Onsager's lower bound for Og²⁵⁺

The oganesson ion Og²⁵⁺ has 93 electrons and a fixed nucleus, with H = Σᵢ(−½∇ᵢ² − 118/rᵢ) + W (continuum, nonrelativistic, atomic units), where W sums 1/rᵢⱼ over 4278 pairs. Bound its lowest energy E by replacing W with a one-electron potential.

Bounds are rounded outwards (lower ones down, upper ones up). Gaps and percentages come from the printed numbers.

The Hartree–Fock determinant [Xe] 4f¹⁴ 5d¹⁰ 5f¹⁴ 6s ²S gives E ≤ −46108. Its repulsion, 15025, is a spherical Hartree energy of 15651 less X = 626 for exchange and self-interaction. Dropping W leaves hydrogenic shells with 2, 8, 18, 32 and 33 electrons, so E ≥ −118²(2/2 + 8/8 + 18/18 + 32/32 + 33/50) ≥ −64886.

Smear each electron into a unit cloud ∝ exp(−|x − xᵢ|²/s²). By Newton's theorem two clouds repel by at most 1/rᵢⱼ, and the 93 clouds minus any screening charge σ have positive Coulomb energy, a square that we drop. If σ is a sum of Gaussians with charges q and radii a,

W ≥ Σᵢu(rᵢ) − D,  u(r) = Σq erf(r/√(a² + s²))/r − 1/(√(2π)s),  D = ΣΣqq′/√(π(a² + a′²)).

The electrons are now independent, so E is at least the sum of the 93 lowest levels of −½∇² − 118/r + u, less D. One Gaussian, with q = 76.4, a = 0.17 and s = 0.042, makes u = 76.4 erf(r/√0.030664)/r − 1/(0.042√(2π)) and D = 76.4²/(0.17√(2π)) ≤ 13697.71. Sturm counts bound the levels from below, per electron: 1s² −6480.36, 2s² −1273.24, 2p⁶ −1268.90, 3s² −360.41, 3p⁶ −352.58, 3d¹⁰ −335.93, 4s² −128.12, 4p⁶ −121.38, 4d¹⁰ −106.77, 4f¹⁴ −81.02, 5s² −70.97, 5p⁶ −67.93, 5d¹⁰ −61.80, 5f¹⁴ −52.53, 6s −47.57, so E ≥ −34453.21 − 13697.71 ≥ −48151.

Mean radii run from 0.013 to 0.92, so let each electron take, at each r, the allowed s that makes u largest. Each row refits the parameters (the first four rows start from the later ones), and its gap is measured from −46108.

Gaussians in σ | total charge | allowed widths | E ≥ | gap | gap/X | seconds
1 | 76.4 | 0.042 | −48151 | 2043 | 3.26 | 0.7
5 | 93.2 | 0.034 | −47358 | 1250 | 2.00 | 0.7
4 | 93.1 | 0.02, 0.068 | −46935 | 827 | 1.32 | 0.9
5 | 93.2 | 0.016, 0.038, 0.1 | −46825 | 717 | 1.15 | 0.8
1 | 74.8 | all | −47800 | 1692 | 2.70 | 0.4
2 | 88 | all | −46853 | 745 | 1.19 | 0.6
3 | 91.8 | all | −46732 | 624 | 0.997 | 2
4 | 92.6 | all | −46717 | 609 | 0.973 | 2
5 | 92.9 | all | −46716 | 608 | 0.971 | 2

Of the first row's gap, more Gaussians alone remove 39%, free widths alone 17%, and both 70%.

With the single width 0.034, (q, a) = (0.8, 0.032), (4.1, 0.042), (11.3, 0.069), (33.2, 0.16), (43.8, 0.45) gives D ≤ 14946.41 and, per electron, the lower bounds 1s² −6369.70, 2s² −1200.84, 2p⁶ −1186.48, 3s² −346.37, 3p⁶ −334.07, 3d¹⁰ −306.43, 4s² −120.96, 4p⁶ −114.16, 4d¹⁰ −99.95, 4f¹⁴ −78.64, 5s² −52.83, 5p⁶ −49.67, 5d¹⁰ −43.47, 5f¹⁴ −35.10, 6s −32.34, so E ≥ −32410.88 − 14946.41 ≥ −47358.

The last row's (q, a) = (1.5, 0.012), (4.8, 0.031), (12.7, 0.074), (31.8, 0.17), (42.1, 0.45) gives D ≤ 15471.26 (the unrounded sum of self-energies near 74.8, 297, 870, 2373, 1571 and cross terms near 244, 287, 316, 158, 857, 997, 506, 2458, 1323, 3140). At a few radii, with one term for each Gaussian and the smeared electron's self-energy last, adding the terms as rounded:

r | best s | u(r) | screened charge 118 − ru
0.01 | 0.0093 | 97 + 162 + 191 + 211 + 106 − 43 = 724 | 110.8
0.03 | 0.015 | 49 + 125 + 180 + 208 + 105 − 27 = 640 | 98.8
0.1 | 0.032 | 15.0 + 47.9 + 116.9 + 186.5 + 103.6 − 12.5 = 457.4 | 72.3
0.3 | 0.081 | 5.0 + 16.0 + 42.3 + 103.4 + 90.7 − 4.9 = 252.5 | 42.3
1 | 0.33 | 1.50 + 4.80 + 12.70 + 31.80 + 41.63 − 1.21 = 91.22 | 26.8

Its lowest levels, beside those of the bare nucleus:

subshell | electrons | −118²/2n² | level ≥ | running sum
1s | 2 | −6962 | −6251.22 | −12502.44
2s | 2 | −1741 | −1165.73 | −14833.90
2p | 6 | −1741 | −1139.82 | −21672.82
3s | 2 | −774 | −338.00 | −22348.82
3p | 6 | −774 | −324.09 | −24293.36
3d | 10 | −774 | −297.45 | −27267.86
4s | 2 | −435 | −114.71 | −27497.28
4p | 6 | −435 | −107.62 | −28143.00
4d | 10 | −435 | −94.04 | −29083.40
4f | 14 | −435 | −74.74 | −30129.76
5s | 2 | −278 | −45.36 | −30220.48
5p | 6 | −278 | −42.07 | −30472.90
5d | 10 | −278 | −35.94 | −30832.30
5f | 14 | −278 | −27.75 | −31220.80
6s | 1 | −193 | −23.05 | −31243.85

So E ≥ −31243.85 − 15471.26 ≥ −46716, and the gap of 608 is 1.3% of the upper bound's size and 4.0% of the repulsion. Deleting each Gaussian in turn, without refitting, costs 74, 367, 1207, 3171 and 1768.

Evaluating each step in the determinant splits the gap (uncertified):

source | first row | last row
smearing | 795 | 265
square: clouds about their mean | 486 | 338
square: that mean minus σ | 673 | 1
the rest: orbital relaxation, mesh and rounding | 89 | 4

The hole energy, u minus the potential of σ, stands in for exchange. Per electron:

orbital | ⟨r⟩ | s there | exchange | hole energy | ratio
1s | 0.013 | 0.010 | −41.8 | −63.5 | 1.5
2s | 0.053 | 0.021 | −17.9 | −30.9 | 1.7
2p | 0.045 | 0.019 | −17.9 | −34.2 | 1.9
3s | 0.13 | 0.039 | −9.60 | −17.3 | 1.8
3p | 0.12 | 0.037 | −9.47 | −18.2 | 1.9
3d | 0.10 | 0.032 | −9.38 | −19.3 | 2.1
4s | 0.26 | 0.070 | −5.30 | −9.74 | 1.8
4p | 0.26 | 0.070 | −5.15 | −9.98 | 1.9
4d | 0.25 | 0.067 | −4.92 | −10.2 | 2.1
4f | 0.23 | 0.062 | −4.60 | −10.5 | 2.3
5s | 0.51 | 0.14 | −2.87 | −5.30 | 1.8
5p | 0.51 | 0.14 | −2.72 | −5.26 | 1.9
5d | 0.53 | 0.14 | −2.43 | −5.08 | 2.1
5f | 0.57 | 0.15 | −1.95 | −4.69 | 2.4
6s | 0.92 | 0.29 | −0.866 | −2.55 | 2.9

Summed over the determinant's electrons, hole energies overshoot exchange by 43, 124, 167, 173, 85 and 1.7 in shells n = 1, 2, 3, 4, 5 and 6. The gap is 28 times the 6s orbital's binding energy, 22.0, far too coarse for ionization energies.